Temple and Schur bounds for Fe₄ as a sulfide-bridged cubane

All 4 sites are Fe³⁺ (s = 5/2). H = Σ J Sᵢ·Sⱼ over 6 bonds (model values, cm⁻¹):
J = 280 on 1–2
J = 250 on 1–3, 2–3, 2–4, 3–4
J = 220 on 1–4
Bound E(S), the lowest energy of total spin S, and find the ground state's spin.

Bounds are rounded outwards (lower ones down, upper ones up), and the squared elements w and the terms of Schur's sum are rounded up. Errors and differences come from the printed numbers.

With S(…) summing spins, H is H₀ = 220 S₁·S₄ + 250 S(1,4)·S₃ + 250 S(1,3,4)·S₂ plus V = 30 S₁·S₂. If S(1,4) and S(1,3,4) have spins a and b, H₀ has Kambe's levels ε = −15 a(a+1) + 125 S(S+1) − 4112.5. Also 30 S₁·S₂ ≥ −30×(5/2)×(5/2 + 1) = −262.5.

By Weyl, a sector's nth level is at least its nth ε − 262.5; ρ is this bound for n = 2. Its first Kambe state has ⟨H⟩ = η ≥ E, where each bond of V adds J × projection factors × the dot product of the groups it joins. V's squared elements w to other states follow from 6j symbols, and only nonzero ones are listed. Temple gives E ≥ η − Σw/(ρ − η) if η < ρ. The Schur complement gives E ≥ L if L < ρ and Σ w/(ε − 262.5 − L) ≤ η − L.

S = 0, 6 multiplets: (a, b) = (5, 5/2) at ε = −4562.5, (4, 5/2) at −4412.5, (3, 5/2) at −4292.5, (2, 5/2) at −4202.5, …
  η = −4562.5 + 30×(6/7)×(−35/4) = −4787.5, and ρ = −4675.
  To (4, 5/2) at −4412.5: w = 30²×275/144 < 1719
  Temple: E ≥ −4787.5 − 1719/112.5 ≥ −4802.78.
  Schur: L = −4801.13 works, as 1719/126.13 ≤ 13.629 ≤ 13.63.

S = 1, 15 multiplets: (a, b) = (5, 5/2) at ε = −4312.5, (5, 7/2) at −4312.5, (4, 3/2) at −4162.5, (4, 5/2) at −4162.5, …
  η = −4312.5 + 30×(6/7)×(−31/4) = −63165/14, between −4511.786 and −4511.785. The lowest ε is degenerate, so Weyl's E ≥ −4575 stands.

Diagonalization certifies −4795.3726 ≤ E(0) ≤ −4795.3725. Errors from that upper end, relative to η − E ≈ −4787.5 + 4795.3725 = 7.8725, with Schur and Ritz keeping the lowest Kambe states exactly:
  Weyl: ≥ −4825 (376%)
  Temple: ≥ −4802.78 (94%)
  1 state: ≥ −4801.13 (73%), ≤ −4787.5 (100%)
  2 states: ≥ −4795.71 (4.3%), ≤ −4794.89 (6.1%)
  3 states: ≥ −4795.389 (0.21%), ≤ −4795.347 (0.32%)
  5 states: ≥ −4795.3727 (<0.01%), ≤ −4795.3725 (<0.01%)
Second-order perturbation theory, −4787.5 − 1719/150 ≈ −4798.96, is too low by 46% of η − E.

For other spins Weyl gives E(2) ≥ −4075 from (5, 5/2), E(3) ≥ −3325 from (5, 5/2), E(4) ≥ −2325 from (5, 5/2), and no less for the rest. So S = 0 is lowest, by between −4575 + 4795.3725 = 220.3725 and −4511.785 + 4795.3726 = 283.5876 cm⁻¹.